Weighted Anderson clusters for the spin-(1, ½) Heisenberg cross-coupled ladder

Each cell n ∈ ℤ has spins aₙ and bₙ of lengths 1 and ½ (ħ = 1), and

H = Σₙ [aₙ·aₙ₊₁ + bₙ·bₙ₊₁ + aₙ·bₙ + 0.75 (aₙ·bₙ₊₁ + bₙ·aₙ₊₁)].

Bound the ground-state energy per cell, e, by sharing each coupling among its copies in a finite cluster, equally and then optimally.

Gaps come from the printed, rounded bounds.

If the translates of K add up to H, then e is at least K's lowest level. All bounds are verified and rounded outwards. On the consecutive sites a₁, b₁, a₂, b₂ (written a₁…b₂), equal shares give

K = a₁·a₂ + b₁·b₂ + (1/2) (a₁·b₁ + a₂·b₂) + (3/4) (a₁·b₂ + b₁·a₂).

For total spin 0, with a₁ + b₁ of length ½ or 3/2, the matrix is [[−23/12, −√2/6], [−√2/6, −17/6]]. The sectors of K begin at −(19 + √17)/8 ≈ −2.8904 for total spin 0 (2 multiplets), −1.974 for 1 (4), −0.195 for 2 (3) and 2.5 for 3 (1). So e ≥ −2.891.

On b₁…a₄, equal shares give

K = (1/2) (a₂·a₃ + a₃·a₄ + b₁·b₂ + b₂·b₃ + a₂·b₂ + a₃·b₃) + (3/4) a₂·b₃ + (1/4) (b₁·a₂ + b₂·a₃ + b₃·a₄).

The sectors of K begin at −2.4882 for total spin ½ (13 multiplets), −1.944 for 3/2 (17), −1.025 for 5/2 (12), 0.390 for 7/2 (5) and 2.5 for 9/2 (1). So e ≥ −2.489.

The lowest multiplet has ⟨a₂·a₃⟩ = −1.29 and ⟨a₃·a₄⟩ = −1.62; ⟨b₁·b₂⟩ = −0.70 and ⟨b₂·b₃⟩ = −0.18; ⟨a₂·b₂⟩ = 0.22 and ⟨a₃·b₃⟩ = 0.42; ⟨b₁·a₂⟩ = −0.26, ⟨b₂·a₃⟩ = −0.22 and ⟨b₃·a₄⟩ = −0.42. To first order, moving part of a positive coupling to a copy with a higher mean raises the level, though the joint optimum need not follow this for every copy. Optimizing and rounding gives

K = 0.58 a₂·a₃ + 0.42 a₃·a₄ + 0.24 b₁·b₂ + 0.76 b₂·b₃ − 0.2 a₂·b₂ + 1.2 a₃·b₃ + 0.75 a₂·b₃ − 0.14 b₁·a₂ + 0.39 b₂·a₃ + 0.5 b₃·a₄.

The sectors of K begin at −2.361 for total spin ½, −2.358 for 3/2, −2.110 for 5/2, −0.846 for 7/2 and 2.5 for 9/2. So e ≥ −2.361.

Matrix-product states of bond dimension χ give e ≤ −1.829 (χ = 2), −1.976 (χ = 4), −2.018 (χ = 8), −2.029 (χ = 16) and −2.032 (χ = 32 to 48). For 10 of the 14 clusters tried, picked by their results, the table has the lower bound with equal shares, that level's total spin, and the bound with optimized shares. A gap is the distance to −2.032 as a fraction of |e| ≈ 2.032.

cluster | spins | states | equal shares | total spin | gap | optimized | gap | time
a₁…b₂ | 4 | 36 | −2.891 | 0 | 42% | −2.891 | 42% | 0.01 s
a₁…a₃ | 5 | 108 | −2.387 | 1 | 17% | −2.381 | 17% | 0.02 s
a₁…b₃ | 6 | 216 | −2.189 | 3/2 | 7.7% | −2.186 | 7.6% | 0.05 s
b₁…b₄ | 7 | 432 | −2.242 | 1 | 10% | −2.186 | 7.6% | 0.2 s
a₁…b₄ | 8 | 1296 | −2.248 | 0 | 11% | −2.186 | 7.6% | 0.4 s
b₁…b₅ | 9 | 2592 | −2.225 | ½ | 9.5% | −2.158 | 6.2% | 0.8 s
a₁…a₅ | 9 | 3888 | −2.180 | 1 | 7.3% | −2.130 | 4.8% | 1 s
a₁…b₅ | 10 | 7776 | −2.128 | 3/2 | 4.7% | −2.096 | 3.1% | 2 s
b₁…a₆ | 10 | 7776 | −2.226 | ½ | 9.5% | −2.130 | 4.8% | 2 s
b₁…b₆ | 11 | 15552 | −2.159 | 0 | 6.3% | −2.096 | 3.1% | 8 s

So −2.096 ≤ e ≤ −2.032. The lower bound comes from the row a₁…b₅, by a separate certificate that is not printed. On b₁…b₅ optimizing gains 0.067. With the rest kept equal, reweighting aₙ·aₙ₊₁, bₙ·bₙ₊₁ and aₙ·bₙ alone recovers 54% of the unrounded gain; aₙ·bₙ₊₁ and bₙ·aₙ₊₁ alone, 23% (separate gains need not add up).

On a₁…b₅, the rounded shares below, listed from left to right, prove e ≥ −2.097. This cluster's −2.096 in the table above uses the shares before rounding. At the optimum, some state of the lowest level gives all copies of a term one mean. The means are uncertified.

term | copies' means at equal shares | new shares | common mean at the optimum | trial state
aₙ·aₙ₊₁ | −1.51, −1.26, −1.26, −1.51 | 0.16, 0.34, 0.33, 0.17 | −1.354 | −1.322
bₙ·bₙ₊₁ | −0.46, −0.34, −0.34, −0.46 | 0.16, 0.34, 0.34, 0.16 | −0.384 | −0.376
aₙ·bₙ | 0.46, 0.46, 0.48, 0.46, 0.46 | 0.14, 0.21, 0.29, 0.22, 0.14 | 0.472 | 0.470
aₙ·bₙ₊₁ | −0.55, −0.54, −0.53, −0.53 | 0.12, 0.25, 0.24, 0.14 | −0.553 | −0.537
bₙ·aₙ₊₁ | −0.53, −0.53, −0.54, −0.55 | 0.14, 0.24, 0.25, 0.12 | −0.553 | −0.537

Periodic rings have the uncertified energies per cell −2.1858 for 4 cells (below [−2.096, −2.032]), −1.7426 for 5 (above) and −2.0952 for 6 (inside).

With coupling J on aₙ·bₙ₊₁ and bₙ·aₙ₊₁, the cluster b₁…a₄ has these rounded best shares. The upper bounds use χ ≤ 16.

J | equal-share bound | shares of aₙ·aₙ₊₁ | bₙ·bₙ₊₁ | aₙ·bₙ | bₙ·aₙ₊₁ | e ≥ | e ≤
0.375 | −2.113 | 0.513, 0.487 | 0.488, 0.512 | 0.461, 0.539 | 0.088, 0.097, 0.19 | −2.110 | −1.994
1.125 | −2.992 | 0.6, 0.4 | 0.1, 0.9 | −0.5, 1.5 | 0, 0.325, 0.8 | −2.852 | −2.485
1.5 | −3.561 | 0.5, 0.5 | 0, 1 | −0.75, 1.75 | 0, 0.25, 1.25 | −3.378 | −2.985
2.25 | −4.777 | 0.6, 0.4 | −0.3, 1.3 | −1.1, 2.1 | 0.2, 0.15, 1.9 | −4.459 | −4.026